36 particles with the Yukawa repulsion exp(−2r)/r in a periodic 2D cell

36 identical classical particles lie in a periodic cell of area 36, which is a 1 : 3 rectangle. They and their images interact by v(r) = exp(−2r)/r. Enclose e₀, the least value of the energy per particle e.

Bounds, including those on the frustration, are rounded outwards (lower ones down, upper ones up). Gaps come from the printed bounds.

The edges are 3.464, 10.392, and the wave exp(2πik·x) with indices (n₁ n₂) has k² = q/108, where q = 9n₁² + n₂². Take Ewald's split v = s + w with s = ∫ exp(−τr²) exp(−1/τ) dτ/√(πτ) over τ > π, and let a hat denote the Fourier transform. Then e = b + ½ Σ s(r) + ½ Σ m ŵ(k). The first sum is over a particle's partners and images, averaged over particles, and the second over k ≠ 0, with m = |Σ exp(2πik·x)|²/1296. The constant is b = [ŵ(0) − w(0)]/2 = 0.36505. Both sums are nonnegative, so e₀ ≥ 0.3650.

A Bravais lattice fits if its reciprocal basis has integer indices with determinant ±36. The best found are:
basis | q | first three r (partners) | ½ Σ s | ½ Σ m ŵ | e, at most
(2 9) (2 −9) | 117, 117 | 1.041 (4), 1.155 (2), 1.732 (2) | 0.015991 | 0.013943 | 0.39499
(3 5) (3 −7) | 106, 130 | 0.991 (2), 1.097 (2), 1.155 (2) | 0.016878 | 0.014654 | 0.39659
(1 10) (3 −6) | 109, 117 | 1.005 (2), 1.041 (2), 1.217 (2) | 0.01727 | 0.01498 | 0.39730
(2 8) (2 −10) | 100, 136 | 0.962 (2), 1.122 (2), 1.171 (2) | 0.018354 | 0.015837 | 0.39925
None of 304 numerical descents beats the first.

Following Delsarte and Yudin, move a function g(x) = Σ g_k cos(2πk·x)/36 from the first sum to the second. Both stay nonnegative if g lies below s summed over images and g_k ≥ −ŵ(k), and the bound rises by [g₀ − g(0)]/2. Linear programs find g, and Taylor bounds on boxes prove the inequality. Gaps are relative to the 0.0299 between b and the upper bound. Unused waves have g_k = 0, so their ½ Σ m ŵ is dropped, which is listed for the best trial on the same scale. The relaxed (dual) optimum can give an unused wave an impossible m ≤ −0.002, and the first with k² < 5.5 is named.
q up to | waves | lower bound | gap | dropped | violated | seconds
36 | 36 | 0.3686 | 88% | 47% | m(2 1) = −0.051 | 0.2
72 | 72 | 0.3772 | 59% | 47% | m(1 8) = −0.54 | 0.4
117 | 126 | 0.3826 | 41% | 7.5% | m(4 1) = −0.049 | 0.8
241 | 256 | 0.39403 | 3.2% | under 0.1% | m(3 13) = −0.27 | 1.3
361 | 382 | 0.39462 | 1.2% | under 0.1% | m(4 15) = −0.017 | 2.1
544 | 568 | 0.39465 | 1.1% | under 0.1% | m(6 15) = −0.022 | 3.9
So 0.39465 ≤ e₀ ≤ 0.39499.

Some waves of the best certificate, with m averaged over those related by symmetry (uncertified; 0 means zero within the solvers' tolerance):
indices | number | q | k | ŵ | ŵ + g_k | m, relaxed | m, trial
(0 1) | 2 | 1 | 0.096 | 1.22 | 1.26 | 0 | 0
(0 2) | 2 | 4 | 0.192 | 0.944 | 0.984 | 0 | 0
(0 3) | 2 | 9 | 0.289 | 0.655 | 0.685 | 0 | 0
(1 9) | 4 | 90 | 0.913 | 0.0159 | 0.00419 | 0 | 0
(3 3) | 4 | 90 | 0.913 | 0.0159 | 0.0023 | 0 | 0
(3 4) | 4 | 97 | 0.948 | 0.0122 | 0.00066 | 0 | 0
(0 10) | 2 | 100 | 0.962 | 0.0109 | 0.0026 | 0 | 0
(2 8) | 4 | 100 | 0.962 | 0.0109 | 0.0014 | 0 | 0
(3 5) | 4 | 106 | 0.991 | 0.00874 | 0 | 0.061 | 0
(1 10) | 4 | 109 | 1.005 | 0.00783 | 9.3×10⁻⁵ | 0 | 0
(2 9) | 4 | 117 | 1.041 | 0.00585 | 0 | 0.27 | 1
(3 6) | 4 | 117 | 1.041 | 0.00585 | 0 | 0.50 | 0
(0 11) | 2 | 121 | 1.058 | 0.00506 | 0 | 0.16 | 0
(1 11) | 4 | 130 | 1.097 | 0.00367 | 0 | 0.084 | 0
(3 7) | 4 | 130 | 1.097 | 0.00367 | 0 | 0.0084 | 0
(2 10) | 4 | 136 | 1.122 | 0.00296 | 0 | 0.045 | 0
(0 12) | 2 | 144 | 1.155 | 0.00224 | 0 | 0.41 | 0
(4 0) | 2 | 144 | 1.155 | 0.00224 | 0 | 0.23 | 1
(3 8) | 4 | 145 | 1.159 | 0.00216 | 9.7×10⁻⁵ | 0 | 0
(4 1) | 4 | 145 | 1.159 | 0.00216 | 0 | 0.077 | 0
Over all waves, and from unrounded values, the trial's ½ Σ (ŵ + g_k) m is under 1% of the gap, and its pairs' s − g is the rest.

The infinite triangular crystal has e = 0.39354. This cell provably frustrates it, by between 0.0011 and 0.0015 per particle.